One electron on the bare nuclei of C₃H₅NO (SMILES O=NC1CC1)

The 10 nuclei of C₃H₅NO are fixed by this idealized Z-matrix, in bohr and degrees:
O1
N2 O1 2.35
C3 N2 2.75 O1 111
C4 C3 2.85 N2 118 O1 −90
C5 C4 2.85 C3 60 N2 −105
H6 C3 2.05 N2 115 O1 55
H7 C4 2.05 C3 118 C5 −110
H8 C4 2.05 C3 118 C5 110
H9 C5 2.05 C3 118 C4 110
H10 C5 2.05 C3 119 C4 −105
One nonrelativistic electron in ℝ³ has H = −½Δ − Σ Zᵢ/rᵢ in atomic units. We enclose the deepest levels of this ion, C₃H₅NO³⁷⁺.

Bounds are rounded outwards (lower ones down, upper ones up). Percentages come from the printed numbers.

Near a nucleus Z, the other 9 attract by Φ + U₁ + U₂ + …, where the multipole Uₗ has the angular mean square (Mₗrˡ)²/(2l+1), so M₁ is the field. Its 1s level should be near e = −Z²/2 − Φ. Distances are shown rounded, but all sums use them unrounded.
O1: Φ = 7/2.35 + 6/4.21 + 6/5.95 + 6/6.72 + 1/4.84 + 1/7.30 + 1/6.02 + 1/8.36 + 1/7.29 ≈ 7.071, so e ≈ −39.071. The fields, 1.3 from N2, 0.34 from C3, 0.17 from C4, 0.13 from C5 and 5 more, combine to M₁ = 1.90; M₂ = 0.607 and M₃ = 0.231.
N2: Φ = 8/2.35 + 6/2.75 + 6/4.80 + 6/4.74 + 1/4.07 + 1/6.51 + 1/5.14 + 1/6.44 + 1/5.08 ≈ 9.048, so e ≈ −33.548. The fields, 1.4 from O1, 0.79 from C3, 0.27 from C5, 0.26 from C4 and 5 more, combine to M₁ = 1.49; M₂ = 0.638 and M₃ = 0.327.
C3: Φ = 8/4.21 + 7/2.75 + 2×6/2.85 + 1/2.05 + 3×1/4.22 + 1/4.24 ≈ 10.091, so e ≈ −28.091. The fields, 0.93 from N2, 0.74 from C4, 0.74 from C5, 0.45 from O1 and 5 more, combine to M₁ = 1.01; M₂ = 0.447 and M₃ = 0.260.
C4: Φ = 8/5.95 + 7/4.80 + 2×6/2.85 + 1/4.20 + 2×1/2.05 + 1/4.26 + 1/4.18 ≈ 8.700, so e ≈ −26.700. The fields, 0.74 from C3, 0.74 from C5, 0.30 from N2, 0.24 from H7 and 5 more, combine to M₁ = 1.49; M₂ = 0.339 and M₃ = 0.193.
C5: Φ = 8/6.72 + 7/4.74 + 2×6/2.85 + 3×1/4.26 + 2×1/2.05 ≈ 8.558, so e ≈ −26.558. The fields, 0.74 from C3, 0.74 from C4, 0.31 from N2, 0.24 from H9 and 5 more, combine to M₁ = 1.52; M₂ = 0.353 and M₃ = 0.193.

Cutting space into disjoint balls and their exterior, with Neumann conditions, lowers every level. For a nucleus alone in a ball of radius d, the slopes of hydrogen's regular s and p solutions at Zd give floors, in units of Z²: O (d = 1) has its first two levels above −0.501×64 and −0.159×64; N (d = 0.8) has its first two levels above −0.503×49 and −0.181×49; C (d = 0.9) has its first two levels above −0.504×36 and −0.183×36; H (d = 0.6) has no level under −2.557. In N2's ball the others attract by at most Σ Z/(distance − 0.8) ≈ 8/1.55 + 6/1.95 + 6/4.000 + 6/3.94 + 1/3.27 + 1/5.71 + 1/4.34 + 1/5.64 + 1/4.28, which rounds up to 12.4. The exterior's potential is harmonic, so it is lowest on some ball's surface. For each ball, here are that attraction, the floors under its first two levels, and the floor under the potential on its surface.
ball | others | first | second | surface
O1 | 10.3 | −42.4 | −20.5 | −18.3
N2 | 12.4 | −37.1 | −21.3 | −21.2
C3 | 14.5 | −32.7 | −21.1 | −21.2
C4 | 12.2 | −30.4 | −18.8 | −18.9
C5 | 12.0 | −30.2 | −18.6 | −18.7
H6 (the worst H) | 12.2 | −14.8 | – | −13.9
So at most 5 levels lie under ρ = −21.3, set by N2's second level, and the ground energy is at least −42.4, against −722 for the united atom.

With that count, Temple's lower bound lies about σ²/(−21.3 − e) under the energy of a trial function with variance σ². A plain 1s has σ² ≈ M₁²/Z² + 9M₂²/2Z⁴ + 45M₃²/Z⁶. The factor 1 + Σ Uₗ(1/(lZ²) + r/((l+1)Z)), over l ≤ L, cancels those multipoles and gains about 9M₁²/4Z⁴ + 15M₂²/2Z⁶ + 525M₃²/8Z⁸.
O1: σ² ≈ 1.90²/64 + 0.607²/910 + 0.231²/5825 ≈ 0.057, and with every remainder bounded it is at most 0.057, costing 0.057/17.8 = 0.0032. Polarizing gains 0.0020 + 1.1×10⁻⁵ + 2.1×10⁻⁷, and leaves σ² ≤ 0.00059, 4.6×10⁻⁵, 3.3×10⁻⁵ for L = 1, 2, 3.
N2: σ² ≈ 1.49²/49 + 0.638²/534 + 0.327²/2614 ≈ 0.046, and with every remainder bounded it is at most 0.047, costing 0.047/12.2 = 0.0039. Polarizing gains 0.0021 + 2.6×10⁻⁵ + 1.2×10⁻⁶, and leaves σ² ≤ 0.00085, 9.4×10⁻⁵, 4.0×10⁻⁵ for L = 1, 2, 3.
C3: σ² ≈ 1.01²/36 + 0.447²/288 + 0.260²/1037 ≈ 0.029, and with every remainder bounded it is at most 0.030, costing 0.030/6.79 = 0.0044. Polarizing gains 0.0018 + 3.2×10⁻⁵ + 2.6×10⁻⁶, and leaves σ² ≤ 0.00080, 0.00012, 3.5×10⁻⁵ for L = 1, 2, 3.
C4: σ² ≈ 1.49²/36 + 0.339²/288 + 0.193²/1037 ≈ 0.062, and with every remainder bounded it is at most 0.063, costing 0.063/5.40 = 0.012. Polarizing gains 0.0039 + 1.8×10⁻⁵ + 1.5×10⁻⁶, and leaves σ² ≤ 0.00087, 0.00019, 0.00015 for L = 1, 2, 3.
C5: σ² ≈ 1.52²/36 + 0.353²/288 + 0.193²/1037 ≈ 0.065, and with every remainder bounded it is at most 0.065, costing 0.065/5.26 = 0.012. Polarizing gains 0.0040 + 2.0×10⁻⁵ + 1.5×10⁻⁶, and leaves σ² ≤ 0.00095, 0.00020, 0.00016 for L = 1, 2, 3.

Lehmann's method treats the 5 functions together: if (H−λ)(H−ρ) is negative on the span of m of them, m levels lie between λ and ρ. Terms between sites are bounded by Cauchy–Schwarz. This and Ritz's upper bounds take 0.6 s of interval arithmetic. The table has each level's enclosure without polarization, its widths before rounding as L grows, and the best enclosure.
level | near | L=0 | widths at L=1, 2, 3 | best | width/Φ
1 | O1 | [−39.0744, −39.0711] | 3×10⁻⁵, 2×10⁻⁶, 2×10⁻⁶ | [−39.073124, −39.073121] | 4×10⁻⁵%
2 | N2 | [−33.5517, −33.5478] | 7×10⁻⁵, 7×10⁻⁶, 3×10⁻⁶ | [−33.549957, −33.549953] | 4×10⁻⁵%
3 | C3 | [−28.0954, −28.0910] | 0.0001, 2×10⁻⁵, 5×10⁻⁶ | [−28.092848, −28.092842] | 6×10⁻⁵%
4 | C4 | [−26.712, −26.700] | 0.0002, 3×10⁻⁵, 3×10⁻⁵ | [−26.70408, −26.70404] | 0.0005%
5 | C5 | [−26.571, −26.557] | 0.0002, 4×10⁻⁵, 3×10⁻⁵ | [−26.56178, −26.56174] | 0.0005%

The C levels spread over at least 1.53, from C3 up to C5. To more digits C5's e is in [−26.5577113, −26.5577112], so level 5 lies between 0.00402 and 0.00407 below it. The balls' −42.4 was 8.5% too low.